Randomly cut springs in a harmonic square tube: the zero-point energy

Atoms of mass 1 on the infinite square tube (four legs, joined by a ring of rungs at every step) have one displacement x each. A site has 2 leg bonds and 2 rung bonds. A bond costs ½K(x_i − x_j)², with K = 4 (leg) and 1 (rung), and each site has a tether 4x². Independently, with probability 3/4, each leg bond is removed.
Bound the quantum ground-state energy per atom, e, with ħ = 1.

Bounds and ranges, including those in percent, are rounded outwards (lower ends down, upper ends up). Gaps and other percentages come from the printed bounds.

Let ξ = 1 or 0 be the factor on a leg bond's stiffness, so that ξ_k = ⟨ξᵏ⟩ = 1/4 for every k ≥ 1. With D the force-constant matrix in mass-weighted coordinates, e = ½ tr √D per atom. This is 2.091772 to 2.091773 if every ξ = 1, and 1.577135 to 1.577136 if every ξ = 0. It is jointly concave in the ξ's and, as a trace norm, jointly convex in their square roots. By Jensen's inequality, the uniform crystal with ξ = 1/4 gives e ≤ 1.726, and that with ξ = 1/16 = ⟨√ξ⟩² gives e ≥ 1.616. Raising one ξ lowers D^(−1/2), and with it the slope of e in any other, so e is also concave in the probability. Two pure domains thus give e ≥ 1/4 × 2.091772 + 3/4 × 1.577135 ≥ 1.705.

At most μ₀ = 1 mode per atom can have ω > 0. The moments μ_k = tr Dᵏ per atom are sums over closed walks on the springs. Staying on one has the weight K(1/m_i + 1/m_j), and stepping to another at the same atom ±K/m (a tether is a spring with one end fixed). Using one leg bond j times brings a factor ξ_j:
μ₁ = 10 + 8ξ₁ = 12
μ₂ = 102 + 160ξ₁ + 64ξ₂ + 32ξ₁² = 160
μ₃ = 1060 + 2448ξ₁ + 1920ξ₂ + 960ξ₁² + 512ξ₃ + 768ξ₁ξ₂ = 2388
μ₄ = 11208 + 33920ξ₁ + 38912ξ₂ + 19840ξ₁² + 20480ξ₃ + 30720ξ₁ξ₂ + 4096ξ₄ + 8192ξ₁ξ₃ + 4608ξ₂² + 1024ξ₁²ξ₂ = 39536

Now 2e sums ω over the modes, and μ_k sums ω²ᵏ. By Hölder's inequality, e ≤ ½√(μ₀μ₁) ≤ 1.7321 and e ≥ ½√(μ₁³/μ₂) ≥ 1.6431. Polynomials that are nonnegative for ω ≥ 0 and have no odd power beyond ω, summed over the modes, do better:
(ω − 3)²(ω − 4)²(ω² + 14ω + 61) = ω⁶ − 62ω⁴ + 2245ω² − 8232ω + 8784 ≥ 0, so 16464e ≤ 8784μ₀ + 2245μ₁ − 62μ₂ + μ₃, or e ≤ 1.7124.
ω(ω − 4)⁴(ω³ + 16ω² + 92.8ω + 204.8) = ω⁸ − 67.2ω⁶ + 1792ω⁴ − 28672ω² + 52428.8ω ≥ 0, so 104857.6e ≥ 28672μ₁ − 1792μ₂ + 67.2μ₃ − μ₄, or e ≥ 1.7002.

Such polynomials with n double roots need the moments up to μ_2n, and the best roots are Gauss nodes. The moments are exact, from an expansion in the fluctuations of ξ with the listed number of terms.
n | μ_2n/μ_(2n−1) | terms | e ≥ | e ≤ | gap/upper bound | seconds from n − 1 to n
2 | 16.6 | 47 | 1.7079 | 1.7117 | 0.22% | 0.003
3 | 19.1 | 201 | 1.71087 | 1.71120 | 0.019% | 0.004
4 | 20.6 | 797 | 1.711150 | 1.711170 | 0.0012% | 0.005
5 | 21.5 | 3017 | 1.711166 | 1.711169 | 0.00018% | 0.02
In all, 1.711166 ≤ e ≤ 1.711169.

The random mixture lies 0.314% to 0.316% above two pure domains. At other probabilities, with n = 9:
probability | μ₁ | μ₂ | e ≥ | e ≤ | excess over domains
0.1 | 17.2 | 329.52 | 2.042931 | 2.042932 | 0.128% to 0.129%
0.25 | 16 | 288 | 1.968554 | 1.968555 | 0.277% to 0.278%
0.5 | 14 | 222 | 1.841662 | 1.841663 | 0.392% to 0.394%
0.9 | 10.8 | 124.72 | 1.631169 | 1.631170 | 0.157% to 0.158%